Lower bounds from smaller clusters, for charges (+2, +2, −1, −1, −1) of masses (5, 5, 5, 5, 1)

Five point charges move in continuous three-dimensional space, with H = Σ pᵢ²/2mᵢ + Σᵢ<ⱼ qᵢqⱼ/rᵢⱼ and ħ = 1. Particles 1 to 5 have charges +2, +2, −1, −1, −1 and masses 5, 5, 5, 5, 1. E is the bottom of the spectrum, at zero total momentum, with identical particles symmetric in space. Labels such as 13 name groups of particles. Bound E by splitting H.

Bounds are rounded outwards (lower ones down, upper ones up). Gaps, and percentages of them, come from the printed numbers.

If H is split into pieces, E is at least the sum of their ground energies. An attraction −g/r with kinetic energy νk²/2, where the momentum k is conjugate to the separation, has the ground energy −g²/(2ν). An isolated pair has ν = 1/mᵢ + 1/mⱼ:
attracting pairs | g | ν | energy alone
13, 14, 23, 24 | 2 | 0.4 | −5
15, 25 | 2 | 1.2 | −5/3

Drop the repulsions (12, 34, 35, 45) and divide each particle's kinetic energy equally among its attractions. Rounded down, the pairs get ν₁₃ = ν₁₄ = ν₂₃ = ν₂₄ = 1/6; ν₁₅ = ν₂₅ = 17/30, so E ≥ −½[4 × 4/(1/6) + 2 × 4/(17/30)] ≥ −55.059. Better, particle 1 gives 0.5 to 13 and 0.5 to 14; 2 gives 0.5 to 23 and 0.5 to 24; 3 gives 0.5 to 13 and 0.5 to 23; 4 gives 0.5 to 14 and 0.5 to 24; 5 gives 0.5 to 15 and 0.5 to 25. Then ν₁₃ = ν₁₄ = ν₂₃ = ν₂₄ = 0.2; ν₁₅ = ν₂₅ = 0.5, and E ≥ −½[4 × 4/0.2 + 2 × 4/0.5] = −48.000.

At zero total momentum p₁ can be eliminated, and any combination Σcₙpₙ with cⱼ − cᵢ = 1 (and c₁ = 0) is conjugate to the separation of i and j. A semidefinite program picks
k₁₃ = 0.576p₂ + p₃ + 0.409p₄ + 0.425p₅, ν₁₃ = 0.286
k₁₄ = 0.576p₂ + 0.409p₃ + p₄ + 0.425p₅, ν₁₄ = 0.286
k₁₅ = 0.126p₂ + 0.093p₃ + 0.093p₄ + p₅, ν₁₅ = 0.613
k₂₃ = −0.576p₂ + 0.424p₃ − 0.167p₄ − 0.151p₅, ν₂₃ = 0.286
k₂₄ = −0.576p₂ − 0.167p₃ + 0.424p₄ − 0.151p₅, ν₂₄ = 0.286
k₂₅ = −0.126p₂ − 0.033p₃ − 0.033p₄ + 0.874p₅, ν₂₅ = 0.613
To three decimals, Σνk² is 0.399p₂² + 0.399p₃² + 0.399p₄² + 1.198p₅² + 0.399p₂·p₃ + 0.399p₂·p₄ + 0.399p₂·p₅ + 0.399p₃·p₄ + 0.399p₃·p₅ + 0.399p₄·p₅, and twice the kinetic energy is 0.4p₂² + 0.4p₃² + 0.4p₄² + 1.2p₅² + 0.4p₂·p₃ + 0.4p₂·p₄ + 0.4p₂·p₅ + 0.4p₃·p₄ + 0.4p₃·p₅ + 0.4p₄·p₅. Unrounded, the latter minus the former is positive semidefinite. So E ≥ −½[4 × 4/0.286 + 2 × 4/0.613] ≥ −34.498.

A triple can also keep part of a repulsion. Each takes a positive part of the kinetic form, which fixes its three ν (rounded here, with their shares of the isolated values; the rest of each is spent in triples that lack that pair). Its energy is at least inf (hφ)/φ for its Hamiltonian h and any φ > 0 (Barta). Here log φ is a polynomial of 255 terms in compactified distances, and Bernstein expansions verify the infimum. With optimized shares:
134 (and likewise 234): potential −0.42/r₁₃ − 0.42/r₁₄ + 0.5/r₃₄, with ν₁₃ = 0.08306 (21%), ν₁₄ = 0.08306 (21%), ν₃₄ = 0.00284 (0.71%). Its pair 13 alone would have −1.062, and the triple is above −1.0704.
135 (and likewise 145, 235, 245): potential −0.24/r₁₃ − 0.51/r₁₅ + 0.5/r₃₅, with ν₁₃ = 0.04561 (11%), ν₁₅ = 0.20352 (17%), ν₃₅ = 0.05735 (4.8%). Its pair 15 alone would have −0.6390, and the triple is above −0.6531.
123 (and likewise 124): potential −1.34/r₁₃ − 1.34/r₂₃ + 1.56/r₁₂, with ν₁₃ = 0.2396 (60%), ν₂₃ = 0.2396 (60%), ν₁₂ = 0.0241 (6.0%). Its pair 13 alone would have −3.747, and the triple is above −3.7769.
125: potential −0.98/r₁₅ − 0.98/r₂₅ + 0.88/r₁₂, with ν₁₅ = 0.6050 (50%), ν₂₅ = 0.6050 (50%), ν₁₂ < 0.0001. Its pair 15 alone would have −0.7937, and the triple is above −1.0467.
So E ≥ −2 × 1.0704 − 4 × 0.6531 − 2 × 3.7769 − 1.0467 ≥ −13.354.

From above, 300 correlated Gaussians give E ≤ −10.547, in ball arithmetic. Relative to that energy:
pieces | E ≥ | gap | seconds
pairs, equal shares | −55.059 | 422% | –
pairs, tuned shares | −48.000 | 355% | –
pairs, mixed momenta | −34.498 | 227% | 0.03
triples | −13.354 | 27% | 93
Thus −13.354 ≤ E ≤ −10.547, from the row for triples. Triples close 88% of the gap that pairs leave.

The rest is uncertified. The triples' own trial energies add up to −13.203, so up to about 5.4% of their gap comes from bounding them, and the rest from the splitting. With the repulsions dropped, the best triples would give about −33.5. In the Gaussian state the repulsion is 2.34 (12), 0.636 (34) and 1.64 (35, 45), or 19% of the pairs' gap of 23.951. Each triple's mean in that state exceeds its bound. The last column is the loss, relative to |E|, of the best splitting without that triple and its copies.
triple | mean | excess, over all copies | loss without it
134 (×2) | −0.9762 | 0.1884 | 17%
135 (×4) | −0.2143 | 1.7552 | 19%
123 (×2) | −3.4736 | 0.6066 | 89%
125 | −0.7908 | 0.2559 | 12%

The relaxations' optimal ⟨1/r⟩, beside the Gaussian state's:
pairs | coupling | pairs' optimum | triples' optimum | Gaussians
12 | +4 | dropped | 0.87 | 0.584
13, 14, 23, 24 | −2 | 6.99 | 3.3 | 2.78
15, 25 | −2 | 3.26 | 1.4 | 0.867
34 | +1 | dropped | 1.3 | 0.636
35, 45 | +1 | dropped | 0.51 | 0.822